A two-dimensional donor in a magnetic field, with a flux line: moment bounds

In effective atomic units H = ½(p + A)² − 1/r in the continuum plane, with A_φ = r + 0.5/r and no spin. Enclose E, the lowest level that goes as e^(imφ) with m = −2 and vanishes at the origin.

Bounds are rounded outwards (lower ones down, upper ones up). Gaps and percentages come from the printed numbers.

The radial potential is 1.125/r² − 1/r − 1.5 + ½r². Without the charge, the lowest radial function is g = r^(3/2) exp(−½r²), at 1. Write E = 1 − b. Then b > 0, and dropping the r² term gives b ≤ 2.625.

The true radial function ψ is positive, so μⱼ = ∫rʲgψ dr are moments of a positive measure. Testing the equation against rʲg gives (b + j)μⱼ₊₁ = μⱼ + ½j(j + 3)μⱼ₋₁. From μ₀ = 1,
  μ₁ = 1/b
  μ₂ = (μ₁ + 2μ₀)/(b + 1) = (1 + 2b)/[b(1 + b)]
  μ₃ = (μ₂ + 5μ₁)/(b + 2) = (6 + 7b)/[b(1 + b)(2 + b)]
  μ₄ = (μ₃ + 9μ₂)/(b + 3) = (24 + 52b + 18b²)/[b(1 + b)(2 + b)(3 + b)]
  μ₅ = (μ₄ + 14μ₃)/(b + 4) = (276 + 430b + 116b²)/[b(1 + b)(2 + b)(3 + b)(4 + b)]
  μ₆ = (μ₅ + 20μ₄)/(b + 5) = (2196 + 5070b + 2596b² + 360b³)/[b(1 + b)(2 + b)(3 + b)(4 + b)(5 + b)]

So every Hankel determinant of the moments is positive. Each is cleared of positive factors here, and solved within the interval left so far.
  μ₀μ₂ − μ₁²: −1 + 2b² > 0, so b ≥ 0.70710.
  μ₁μ₃ − μ₂²: 4 + 4b − 5b² − 4b³ > 0, so b ≤ 0.94123.
  3×3, from μ₀ to μ₄: 12 − 12b − 105b² − 56b³ + 122b⁴ + 123b⁵ + 28b⁶ > 0, so b ≥ 0.78360.
  3×3, from μ₁ to μ₅: 1152 + 4440b + 4932b² − 2166b³ − 9065b⁴ − 7366b⁵ − 2427b⁶ − 284b⁷ > 0, so b ≤ 0.79768.
  4×4, from μ₀ to μ₆: 63936 + 371232b + 610032b² − 346560b³ − 2162964b⁴ − 2163506b⁵ + 269927b⁶ + 2232036b⁷ + 2037532b⁸ + 934542b⁹ + 239901b¹⁰ + 32748b¹¹ + 1848b¹² > 0, so b ≥ 0.79039.

To illustrate, take b a little off the final result. At b = 0.78, μ₁ to μ₄ are 1.28205, 1.84385, 2.96910 and 5.17559, and the matrix from μ₀ has pivots 1.00, 0.200 and −0.054. At b = 0.8, μ₁ to μ₅ are 1.250000, 1.805556, 2.876984, 5.033417 and 9.439832, and the matrix from μ₁ has pivots 1.25, 0.269 and −0.046. So both are excluded.

Exact root isolation continues this, with abs(b) taken at the last upper bound:
last moment | degree in b | b ≥ | b ≤ | gap/abs(b) | seconds
μ₂ | 2 | 0.7 | 2.7 | 2.5 | <0.001
μ₃ | 3 | 0.70 | 0.95 | 0.32 | 0.001
μ₄ | 6 | 0.78 | 0.95 | 0.21 | 0.003
μ₅ | 7 | 0.783 | 0.798 | 0.019 | 0.003
μ₆ | 12 | 0.7903 | 0.7977 | 0.0094 | 0.006
μ₇ | 14 | 0.79039 | 0.79139 | 0.0013 | 0.009
μ₈ | 20 | 0.79093 | 0.79139 | 5.8e-4 | 0.01
μ₉ | 22 | 0.790936 | 0.791009 | 9.2e-5 | 0.02
μ₁₀ | 30 | 0.790978 | 0.791009 | 3.9e-5 | 0.04
μ₁₁ | 33 | 0.7909783 | 0.7909838 | 7.0e-6 | 0.05
μ₁₂ | 42 | 0.7909816 | 0.7909838 | 2.8e-6 | 0.1
μ₁₃ | 45 | 0.79098163 | 0.79098204 | 5.2e-7 | 0.1
So 0.20901796 ≤ E ≤ 0.20901837. First-order theory gives b ≈ Γ(2)/Γ(5/2) ≈ 0.7523, which understates the binding by 4.9%.